Hydrogen in a hard sphere with an electric field and a magnetic field

In atomic units and without spin, H = ½(p + A)² − 1/r + 0.8z, with A = 2(−y, x, 0), in the continuum ball r < 2, with ψ = 0 at its wall. Enclose E, the lowest level with L_z = −1. Levels are counted within that sector.

Bounds are rounded outwards (lower ones and floors down, upper ones up). Gaps come from the printed numbers.

Split off U = 0.8z + 2(x² + y²), which is at least −1.6 in the ball. The rest, including 2L_z, separates, and local energies bound its first levels:
level | orbital | at least | with U = −1.6
1 | 2p | −0.424 | −2.024
2 | 3d | 1.327 | −0.273
3 | 4f | 3.342 | 1.742
4 | 3p | 4.269 | 2.669
5 | 5g | 5.646 | 4.046

Try f = r(2 − r)Y(1, −1), where Y(ℓ, m) are normalized spherical harmonics with Condon–Shortley signs.
  zY(1, −1) = r[(√5/5)Y(2, −1)], and ⟨r⟩ = 5/4.
  (x² + y²)Y(1, −1) = r²[(4/5)Y(1, −1) − (2√14/35)Y(3, −1)], and ⟨r²⟩ = 5/3.
With ⟨½p²⟩ = 21/8 and ⟨1/r⟩ = 7/8, E ≤ 2.625 − 0.875 − 2 + 8/3 ≤ 2.417, and the variance is 7.266. Temple's bound E ≥ ⟨H⟩ − variance/(ρ − ⟨H⟩) needs a floor ρ under level 2 but above ⟨H⟩, and −0.273 is too low.

To raise it, replace U by sU − 1.6(1 − s), so that every level rises with s. A floor ρ for one level then stays valid at larger s. There, each negative root of (H − ρ)v = μ(H − ρ)²v in a basis gives a floor ρ + 1/μ for one of the levels below (Lehmann). With 105 polynomials, and each s chosen beforehand from their Ritz values:
s | floor used | new floors, from level 1 | seconds, given the matrices
0.3 | 4.046 for level 5 | −0.915, 0.766, 2.797, 3.836 | 0.005
0.55 | 3.836 for level 4 | −0.056, 1.594, 3.624 | 0.005
1 | 3.624 for level 3 | 1.352, 3.010 | 0.004
With ρ = 3.010 as the floor for level 2, the single function f gives E ≥ 2.4167 − 7.266/0.5933 ≥ −10. Three orthogonal functions, each normalized, do better:
function | row of H | row of H² | coefficient
r(2 − r)Y(1, −1) | 2.4167, 2.2076, −0.7878 | 13.106, 30.948, −8.486 | 15
r(2 − r)(r − 5/4)Y(1, −1) | 2.2076, 7.5809, −0.6102 | 30.948, 108.290, −13.672 | −4
r³(2 − r)Y(3, −1) | −0.7878, −0.6102, 6.6490 | −8.486, −13.672, 76.661 | 1
That mixture has ⟨H⟩ ≈ 388.0365/242 ≈ 1.60346, ⟨H²⟩ ≈ 899.187/242 ≈ 3.7156 and variance 1.1445, so 0.78 ≤ E ≤ 1.61.

Lehmann's lower bound is Temple's for the best mixture. Here it and Ritz's upper bound use polynomials in r, x, y and z that vanish at the wall, and Δ ≈ 1.66 is the distance to level 2.
degree | functions | Lehmann from 3.010 | Ritz | gap/Δ | seconds, given the matrices
2 | 1 | −10 | 3 | 7.8 | 0.003
3 | 3 | 0.73 | 1.56 | 0.50 | 0.003
4 | 6 | 1.13 | 1.42 | 0.17 | 0.003
5 | 10 | 1.306 | 1.364 | 0.035 | 0.003
6 | 15 | 1.3495 | 1.3547 | 0.0031 | 0.003
8 | 28 | 1.35270 | 1.35283 | 7.8e-5 | 0.004
10 | 45 | 1.3527965 | 1.3528019 | 3.3e-6 | 0.005
12 | 66 | 1.352801646 | 1.352801684 | 2.3e-8 | 0.005
The first floor, −0.273, is below E itself.

The best function has ⟨z⟩ ≈ −0.310 (f has 0) and ⟨x² + y²⟩ ≈ 0.800 (f has 1.33), and its largest weights are 0.8946 on Y(1, −1), 0.0707 on Y(2, −1), 0.0316 on Y(3, −1), 0.0025 on Y(4, −1) and 4.8e-4 on Y(5, −1) (uncertified).

Scaling the applied fields:
factor | steps in s | level 2's floor before | after | lower | upper
0.1 | 1 | 2.967 | 3.146 | 1.39744 | 1.39745
0.3 | 1 | 2.247 | 2.897 | 1.16570 | 1.16571
0.7 | 1 | 0.807 | 2.710 | 1.13045 | 1.13046
1 | 3 | −0.273 | 3.010 | 1.35280 | 1.35281
1.3 | 4 | −1.353 | 3.350 | 1.67328 | 1.67329